Stability against breakup of charges (+1, +3, −1, −3) of masses (2, 1, 1, 1)

Four point charges move in continuous three-dimensional space, with H = Σ pᵢ²/2mᵢ + Σᵢ<ⱼ qᵢqⱼ/rᵢⱼ and ħ = 1. Particles 1 to 4 have charges +1, +3, −1, −3 and masses 2, 1, 1, 1. E is the bottom of the spectrum, at zero total momentum. Labels such as 13 name groups of particles. Is there a bound state, and by how much?

All bounds are rounded outwards (lower ones down, upper ones up). Percentages come from the printed numbers and, except the first trial function's, are rounded down.

By the HVZ theorem the continuum starts at the lowest breakup into two fragments. A trial energy proves binding only against lower bounds on those. A fragment with no attraction counts as 0, and a pair with attraction −g/r and ν = 1/mᵢ + 1/mⱼ has −g²/(2ν). Triples are bounded below by a verified local energy (Barta) or by their pairs. Upper bounds come from Gaussians or from their own breakups. Rounded outwards:
13: g = 1, ν = 1.5, energy [−0.33334, −0.33333]
14: g = 3, ν = 1.5, energy −3
23: g = 3, ν = 2, energy −2.25
24: g = 9, ν = 2, energy −20.25
123: [−2.25302, −2.25000], not shown to be below its pair 23
124: [−20.28656, −20.25000], not shown to be below its pair 24
134: [−3.00672, −3.00000], not shown to be below its pair 14
234: [−20.27472, −20.25000], not shown to be below its pair 24

The breakups are:
fragments | their charges | energy
13 + 24 | 0, 0 | [−20.58334, −20.58333]
234 + 1 | −1, +1 | [−20.27472, −20.25000]
124 + 3 | +1, −1 | [−20.28656, −20.25000]
14 + 23 | −2, +2 | −5.25
134 + 2 | −3, +3 | [−3.00672, −3.00000]
123 + 4 | +3, −3 | [−2.25302, −2.25000]
12 + 34 | +4, −4 | 0
The lowest is 13 + 24.

A first trial function is exp(−Σ aᵢⱼrᵢⱼ²), with a₁₃ = 0.12, a₁₄ = 0.0076, a₂₃ = 0.0043, a₂₄ = 5.7 and the rest zero. Its kinetic energy is (3/2)Σaν ≈ (3/2)(0.12 × 1.5 + 0.0076 × 1.5 + 0.0043 × 2 + 5.7 × 2) ≈ 17.40. Each ⟨1/r⟩ is √(8/(πΩ)), where Ω is the pair's resistance in a network of conductances aᵢⱼ: Ω₁₂ = 85.17, Ω₁₃ = 8.147, Ω₁₄ = 85.12, Ω₂₃ = 87.42, Ω₂₄ = 0.1754, Ω₃₄ = 87.38. The potential energy is 3 × 0.1729 − 0.5591 − 3 × 0.1730 − 3 × 0.1707 − 9 × 3.810 + 3 × 0.1707 ≈ −34.85. The total, about −17.45, is 15% short of −20.58334.

Sums of such Gaussians, with every aᵢⱼ locally optimized as a random search adds terms, under a growing cap on their widths, give in ball arithmetic the upper bounds U. Margins are relative, and rounded down.
Gaussians | U | margin below −20.58334 | seconds
1 | −17.470 | −15.2% | 0.05
3 | −20.409 | −0.847% | 0.2
8 | −20.562 | −0.104% | 0.6
20 | −20.58211 | −0.00598% | 1.5
60 | −20.58278 | −0.00273% | 3.3
200 | −20.58279 | −0.00268% | 13

The best U stays 5.4×10⁻⁴ above the fragments' upper bound, with ⟨r₂₃⟩ = 66 in the last trial state. So no binding is found, though these bounds don't exclude it. A separate splitting of H into triples gives E ≥ −20.628, so the binding energy is at most 0.0447.